Ground state of 26 particles with the Riesz repulsion 1/r² in a 3D quartic trap

26 identical classical particles move in 3 dimensions, each with the energy U = ρ⁴/4 at distance ρ from the centre. Each of the 325 pairs adds v = 1/r², with r the straight-line distance. Enclose the lowest energy E₀ over all configurations.

Bounds, including the cost of any other n, are rounded outwards (lower ones down, upper ones up). Gaps come from the printed bounds, and shares of the gap are rounded so that they add up.

The tangent in r² at r = 2.18 gives v ≥ 0.42083 − 0.044277r² (rounded outwards). As Σ_pairs r² ≤ 26 Σρ², each particle is left with U − 1.151202ρ² ≥ −1.3253, and E₀ ≥ 102.3.

The best of 600 numerical descents (point group Cs), with its particles grouped by ρ, and with distances and energies from the unrounded positions:
particles | ρ | nearest r | ΣU | Σv within
1 | 0.001 | 1.639 | 5×10⁻¹³ | 0
25 | 1.64 to 1.66 | 1.13 to 1.23 | 46.239 | 83.286
Pairs between rows add 9.192. The total, verified and rounded up, gives E₀ ≤ 138.72.

Let K(x, x′) = Σ_m K_m(ρ, ρ′) P_m(cos γ), with Legendre polynomials of the angle γ at the centre. If each K_m is a positive semidefinite form in a few functions of ρ, then Σ_ij K, with i = j included, is a sum of squares. Subtracting it and sharing the one-body terms among the pairs gives E₀ ≥ 325 min [v − 2K(x, x′) + W(x) + W(x′)] with W = [U − K(x, x)]/25. With functions adapted to the trial configuration above, a semidefinite program picks K at sampled positions, and the minimum is then bounded rigorously on small cells, and far out by the growth of U. Its dual, the relaxed optimum, is a pair distribution that no configuration need have. The table gives its (uncertified) particle count and mean ρ in zones cut midway between the rows above. Gaps are relative to 26a|v′(a)| = 39.3, with a = 1.15 the median nearest distance.
functions for m = 0, 1, … | relaxed optimum | lower bound | gap | seconds
3 1 1 1 | 0.64 at 0.68, 25.36 at 1.54 | 123.8 | 38% | 4.4
4 2 2 1 1 1 | 0.02 at 0.46, 25.98 at 1.58 | 134.72 | 10% | 4.4
5 3 3 2 2 1 1 1 | 0.94 at 0.07, 25.06 at 1.64 | 138.04 | 1.7% | 5.9
6 4 3 3 3 2 2 1 1 1 | 1 at 0.01, 25 at 1.65 | 138.31 | 1.0% | 6.4
6 5 4 4 3 3 3 2 2 1 1 1 1 | 1 at 0.01, 25 at 1.65 | 138.37 | 0.89% | 5.9

A harmonic costs nothing on a thin shell where its own sum vanishes. On the trial's largest row, the unrounded angles give Σ_ij P_m(cos γ) = 1×10⁻⁵, 0.004, 0.07, 0.07, 0.36, 0.6, 1.29, 36.63, 120.38, 24.57, 9.01, 4.62 for m = 1 to 12. Of the best kernel's gap of 0.35 (with shares from unrounded values), 24% is the trial's Σ_ij K, led by m = 5 (7%), m = 6 (5%), m = 7 (3%) and m = 3 (3%). Passing from sampled positions to whole cells loses 7%, and the rest is pairs above the minimum.

The number n of particles with ρ < 0.8125 is 1 in the trial and 1 in the best kernel's relaxed optimum. Once n is fixed, pairs with two, one or no particles there can have separate minima. For n = 1 a new kernel gives 25 × 0.427237 + 300 × 0.425639 ≥ 138.37. One more kernel is made for n = 0 and one for n = 2 to 26 together (21 s in all), and each n takes the best bound from any kernel, the earlier ones included:
n | E, at least
0 | 138.91
1 | 138.37
2 | 138.81
3 | 139.37
4 to 26 | 140.00
Every ground state thus has n = 1, and any other n costs at least 0.09 more. In all, 138.37 ≤ E₀ ≤ 138.72, a gap of 0.89% against the tangent's 93%.